Free energy of the spin-½ XY ferromagnet in a field on the triangular lattice at T = 5

The infinite triangular lattice has a site at each integer (x,y). Bonds join sites that differ by (1,0), (0,1) or (1,−1). Each site has Pauli matrices X, Y, Z, and H is the sum of −XᵢXⱼ − YᵢYⱼ over bonds and −2 Zᵢ over sites. Bound f = −T ln tr e^(−H/T) per site.

Bounds are rounded outwards (lower ones down, upper ones up). Gaps and their scale Δ come from the printed numbers, and Δ is rounded up.

Cover the lattice with copies of a tile of N sites. The product of their Gibbs states gives Nf ≤ −T ln tr e^(−H_tile/T) + ⟨cut bonds⟩ (Gibbs–Bogoliubov). For a lower bound, put bonds related by H's symmetries in one class, and divide each coupling in the tile by the share of its class that the tiles keep. H is then the mean of that tiling's symmetric images, and as f is concave in H, Nf is at least the scaled tile's free energy.

The tile 1 = (0,−1), 2 = (0,0), repeated by (1,0) and (0,2), has these levels, with Sᶻ = ΣZᵢ/2.
Sᶻ = 0: on ↑↓, ↓↑, [0, −2; −2, 0] gives −2, 2
Sᶻ = ±1: 0
These are without the field, which adds −4 Sᶻ.
The trace is e^(4/5) + e^(2/5) + e^(−2/5) + e^(−4/5) ≈ 4.837, and the cut bonds average zero, so f ≤ −3.9407. Scaling 1–2 by 6 makes the trace e^(12/5) + e^(4/5) + e^(−4/5) + e^(−12/5) ≈ 13.789, so f ≥ −6.5597.

The tile 1 = (0,0), 2 = (1,0), 3 = (0,1), repeated by (3,0) and (1,1), has these levels.
Sᶻ = ±1/2: on ↑↑↓, ↑↓↑, ↓↑↑, [0, −2, −2; −2, 0, −2; −2, −2, 0] gives −4, 2 (×2)
Sᶻ = ±3/2: 0
These are without the field, which adds −4 Sᶻ.
The trace is 2e^(6/5) + e^(2/5) + 2 + 2e^(−4/5) + e^(−6/5) ≈ 11.332, so f ≤ −4.0460. Scaling 1–2, 1–3, 2–3 by 3 makes the trace e^(14/5) + e^(2) + e^(6/5) + 2e^(−4/5) + e^(−6/5) + 2e^(−8/5) ≈ 28.757, so f ≥ −5.5982.

The tile 1 = (0,−1), 2 = (1,−1), 3 = (−1,0), 4 = (0,0), repeated by (2,0) and (0,2), has these levels.
Sᶻ = 0: on ↑↑↓↓, ↑↓↑↓, ↑↓↓↑, ↓↑↑↓, ↓↑↓↑, ↓↓↑↑, [0, 0, −2, −2, −2, 0; 0, 0, −2, −2, 0, −2; −2, −2, 0, 0, −2, −2; −2, −2, 0, 0, −2, −2; −2, 0, −2, −2, 0, 0; 0, −2, −2, −2, 0, 0] gives −1 − √33, −2, 0, 2 (×2), −1 + √33
Sᶻ = ±1: on ↑↑↑↓, ↑↑↓↑, ↑↓↑↑, ↓↑↑↑, [0, −2, −2, −2; −2, 0, 0, −2; −2, 0, 0, −2; −2, −2, −2, 0] gives −1 − √17, 0, 2, −1 + √17
Sᶻ = ±2: 0
These are without the field, which adds −4 Sᶻ.
The trace is e^(1.82) + e^(8/5) + e^(1.35) + e^(4/5) + 2e^(2/5) + … ≈ 26.5803, so f ≤ −4.1002. Scaling 1–2, 1–3, 1–4, 2–4, 3–4 by 12/5 makes the trace e^(3.26) + e^(3.24) + e^(1.66) + e^(8/5) + e^(0.96) + … ≈ 70.679, so f ≥ −5.3227.

These are the bounds from the most compact tiles found, with times that leave out that search.
N | bonds kept | f ≥ | f ≤ | time
2 | 1 of 6 | −6.5597 | −3.9407 | 0.02 s
3 | 3 of 9 | −5.5982 | −4.0460 | 0.01 s
4 | 5 of 12 | −5.3227 | −4.1002 | 0.01 s
5 | 7 of 15 | −5.1861 | −4.1325 | 0.02 s
6 | 9 of 18 | −5.1074 | −4.1540 | 0.02 s
7 | 12 of 21 | −4.9834 | −4.2044 | 0.03 s
8 | 14 of 24 | −4.9578 | −4.2115 | 0.05 s
9 | 16 of 27 | −4.9387 | −4.2170 | 0.09 s
10 | 19 of 30 | −4.8804 | −4.2461 | 0.2 s
11 | 21 of 33 | −4.8733 | −4.2474 | 0.8 s
12 | 24 of 36 | −4.8332 | −4.2691 | 3 s

Now order the sites by y, then x. Give each a shield, a few earlier sites, and let h be its bonds to earlier sites plus its field. By strong subadditivity, f is at least the mean over sites of ⟨h⟩ − T[S(site and shield) − S(shield)]. Each term alone is at least −T ln λmax(R), where R is e^(−h/T) traced over the site.
(0,0) has the earlier neighbours (−1,0), (1,−1), (0,−1), and R has eigenvalues 2.234 (×2), 2.256 (×2), 2.385, 2.452, 2.753, 2.776. Its shield then grows by (2,−1), (3,−1), (−2,0).
So −5 ln(2.776) gives f ≥ −5.11. The Markov entropy decomposition instead minimizes that mean over density matrices that agree wherever their images under H's symmetries overlap, with shields grown to k sites. Its gap to the best tiling's f ≤ −4.2691 is given relative to Δ = 1.07, the most that the best lower bound lets f lie below −T ln 2.
k | unknown averages | f ≥ | gap/Δ | time
3 | 17 | −4.6922 | 40% | 0.1 s
4 | 109 | −4.5740 | 28% | 0.4 s
5 | 475 | −4.5500 | 26% | 3 s
6 | 1615 | −4.5325 | 25% | 38 s

These are some uncertified averages in the density matrices that attain those bounds, with a dash where none of them holds the sites.
average | k = 3 | k = 4 | k = 6
⟨XX⟩ on (0,0), (1,0) | 0.301 | 0.276 | 0.255
⟨Z⟩ on (0,0) | 0.280 | 0.289 | 0.295
⟨XX⟩ on (0,0), (2,−1) | 0.525 | 0.238 | 0.139
⟨XX⟩ on (−1,0), (2,−1) | – | 0.393 | 0.132
⟨XX⟩ on (0,−1), (2,−1) | – | 0.407 | 0.124

For comparison, the high-temperature series −T ln 2 − 5T⁻¹ − 4T⁻² + (77/6)T⁻³ is no bound. It is set beside the bounds on f here.
T | k = 4 ≥ | tiles ≤ | series
20 | −14.123 | −14.067 | −14.121
10 | −7.468 | −7.342 | −7.459
5 | −4.574 | −4.269 | −4.523
5/2 | −3.771 | −3.129 | −3.552
5/4 | −3.721 | −2.837 | −0.856